Local energies for Rydberg atoms with blockade on an open chain of five sites

The bonds ⟨ij⟩ are 1–2, 2–3, 3–4, 4–5. Each atom is 0 or 1 (excited, at energy δ), and bonded atoms are never both excited. Each allowed flip has amplitude −g. Enclose the lowest eigenvalue E₀ for
  (a) g = 1; δ = 0
  (b) g = 2 on site 3, 1 on sites 1, 5 and 3 elsewhere; δ = −4 on site 3, −1 on sites 1, 5 and 4 elsewhere
  (c) g = 3 on site 3, 1 on sites 1, 5 and 2 elsewhere; δ = −4 on site 3, −1 on sites 1, 5 and 1 elsewhere

Bounds are rounded outwards (lower ones down, upper ones up). Percentages come from the rounded numbers as printed.

(a) No off-diagonal element is positive, so by Perron–Frobenius some ground state is nonnegative and has every symmetry. Up to the site permutation (1 5)(2 4), the amplitudes (with their weights) are ψ₁ on 00000 (1), ψ₂ on 10000 (2), ψ₃ on 01000 (2), ψ₄ on 00100 (1), ψ₅ on 10100 (2), ψ₆ on 10010 (2), ψ₇ on 10001 (1), ψ₈ on 01010 (1), ψ₉ on 10101 (1). The weight w counts the configurations that share an amplitude. H is symmetric for the squared norm Σ wψ², and ⟨H⟩ = Σ wψ(Hψ)/Σ wψ². On the amplitudes, H acts as
  (Hψ)₁ = −2ψ₂ − 2ψ₃ − ψ₄
  (Hψ)₂ = −ψ₁ − ψ₅ − ψ₆ − ψ₇
  (Hψ)₃ = −ψ₁ − ψ₆ − ψ₈
  (Hψ)₄ = −ψ₁ − 2ψ₅
  (Hψ)₅ = −ψ₂ − ψ₄ − ψ₉
  (Hψ)₆ = −ψ₂ − ψ₃
  (Hψ)₇ = −2ψ₂ − ψ₉
  (Hψ)₈ = −2ψ₃
  (Hψ)₉ = −2ψ₅ − ψ₇
The row sums are −5, −4, −3, −3, −3, −2, −3, −2, −3, so E₀ ≥ −5 (Gershgorin).

For any positive ψ, the lowest level is a weighted average of the entry-by-entry ratios Hψ/ψ, as the overlap of ψ with that nonnegative ground state shows. So the least ratio is a lower bound (Barta), while ⟨H⟩ is an upper bound. ψ = (5, 4, 3, 3, 3, 2, 3, 2, 3) gives Hψ = (−17, −13, −9, −11, −10, −7, −11, −6, −9), with ratios of about −3.4, −3.25, −3, −3.67, −3.33, −3.5, −3.67, −3, −3. The least gives E₀ ≥ −11/3 ≥ −3.6667, and ⟨H⟩ = (−85 − 104 − 54 − 33 − 60 − 28 − 33 − 12 − 27)/(25 + 32 + 18 + 9 + 18 + 8 + 9 + 4 + 9) = −109/33 ≤ −3.3030.

ψ = (20, 16, 11, 13, 12, 8, 13, 7, 11) gives Hψ = (−67, −53, −35, −44, −40, −27, −43, −22, −37), with ratios of about −3.35, −3.31, −3.18, −3.38, −3.33, −3.375, −3.31, −3.14, −3.36. The least gives E₀ ≥ −44/13 ≥ −3.3847, and ⟨H⟩ = (−1340 − 1696 − 770 − 572 − 960 − 432 − 559 − 154 − 407)/(400 + 512 + 242 + 169 + 288 + 128 + 169 + 49 + 121) = −3445/1039 ≤ −3.3156.

Hence −3.3847 ≤ E₀ ≤ −3.3156, a gap of 2.1% of the trial energy's depth below the best unsymmetrized configuration (at 0). Numerically (uncertified) E₀ ≈ −3.3175, so the lower bound has 97% of the slack.

(b) Now
  (Hψ)₁ = −2ψ₂ − 6ψ₃ − 2ψ₄
  (Hψ)₂ = −ψ₁ − ψ₂ − 2ψ₅ − 3ψ₆ − ψ₇
  (Hψ)₃ = −3ψ₁ + 4ψ₃ − ψ₆ − 3ψ₈
  (Hψ)₄ = −2ψ₁ − 4ψ₄ − 2ψ₅
  (Hψ)₅ = −2ψ₂ − ψ₄ − 5ψ₅ − ψ₉
  (Hψ)₆ = −3ψ₂ − ψ₃ + 3ψ₆
  (Hψ)₇ = −2ψ₂ − 2ψ₇ − 2ψ₉
  (Hψ)₈ = −6ψ₃ + 8ψ₈
  (Hψ)₉ = −2ψ₅ − 2ψ₇ − 6ψ₉
The row sums are −10, −8, −3, −8, −9, −1, −6, 2, −10, so E₀ ≥ −10.

ψ = (2, 2, 1, 3, 3, 1, 2, 1, 4) gives Hψ = (−16, −15, −6, −22, −26, −4, −16, 2, −34), with ratios of about −8, −7.5, −6, −7.33, −8.67, −4, −8, 2, −8.5. The least gives E₀ ≥ −26/3 ≥ −8.6667, and ⟨H⟩ = (−32 − 60 − 12 − 66 − 156 − 8 − 32 + 2 − 136)/(4 + 8 + 2 + 9 + 18 + 2 + 4 + 1 + 16) = −125/16 = −7.8125.

ψ = (5, 6, 2, 8, 12, 2, 8, 1, 18) gives Hψ = (−40, −49, −12, −66, −98, −14, −64, −4, −148), with ratios of about −8, −8.17, −6, −8.25, −8.17, −7, −8, −4, −8.22. The least gives E₀ ≥ −33/4 = −8.25, and ⟨H⟩ = (−200 − 588 − 48 − 528 − 2352 − 56 − 512 − 4 − 2664)/(25 + 72 + 8 + 64 + 288 + 8 + 64 + 1 + 324) = −3476/427 ≤ −8.1405.

Hence −8.25 ≤ E₀ ≤ −8.1405, a gap of 5.1% of the trial energy's depth below the best unsymmetrized configuration (at −6). Numerically E₀ ≈ −8.1529, so the lower bound has 89% of the slack.

(c) Now
  (Hψ)₁ = −2ψ₂ − 4ψ₃ − 3ψ₄
  (Hψ)₂ = −ψ₁ − ψ₂ − 3ψ₅ − 2ψ₆ − ψ₇
  (Hψ)₃ = −2ψ₁ + ψ₃ − ψ₆ − 2ψ₈
  (Hψ)₄ = −3ψ₁ − 4ψ₄ − 2ψ₅
  (Hψ)₅ = −3ψ₂ − ψ₄ − 5ψ₅ − ψ₉
  (Hψ)₆ = −2ψ₂ − ψ₃
  (Hψ)₇ = −2ψ₂ − 2ψ₇ − 3ψ₉
  (Hψ)₈ = −4ψ₃ + 2ψ₈
  (Hψ)₉ = −2ψ₅ − 3ψ₇ − 6ψ₉
The row sums are −9, −8, −4, −9, −10, −3, −7, −2, −11, so E₀ ≥ −11.

ψ = (2, 3, 1, 3, 4, 1, 3, 1, 5) gives Hψ = (−19, −22, −6, −26, −37, −7, −27, −2, −47), with ratios of about −9.5, −7.33, −6, −8.67, −9.25, −7, −9, −2, −9.4. The least gives E₀ ≥ −19/2 = −9.5, and ⟨H⟩ = (−38 − 132 − 12 − 78 − 296 − 14 − 81 − 2 − 235)/(4 + 18 + 2 + 9 + 32 + 2 + 9 + 1 + 25) = −148/17 ≤ −8.7058.

ψ = (3, 4, 1, 5, 7, 1, 6, 1, 11) gives Hψ = (−27, −36, −8, −43, −63, −9, −53, −2, −98), with ratios of about −9, −9, −8, −8.6, −9, −9, −8.83, −2, −8.91. The least gives E₀ ≥ −9, and ⟨H⟩ = (−81 − 288 − 16 − 215 − 882 − 18 − 318 − 2 − 1078)/(9 + 32 + 2 + 25 + 98 + 2 + 36 + 1 + 121) = −1449/163 ≤ −8.8895.

Hence −9 ≤ E₀ ≤ −8.8895, a gap of 3.8% of the trial energy's depth below the best unsymmetrized configuration (at −6). Numerically E₀ ≈ −8.9091, so the lower bound has 82% of the slack.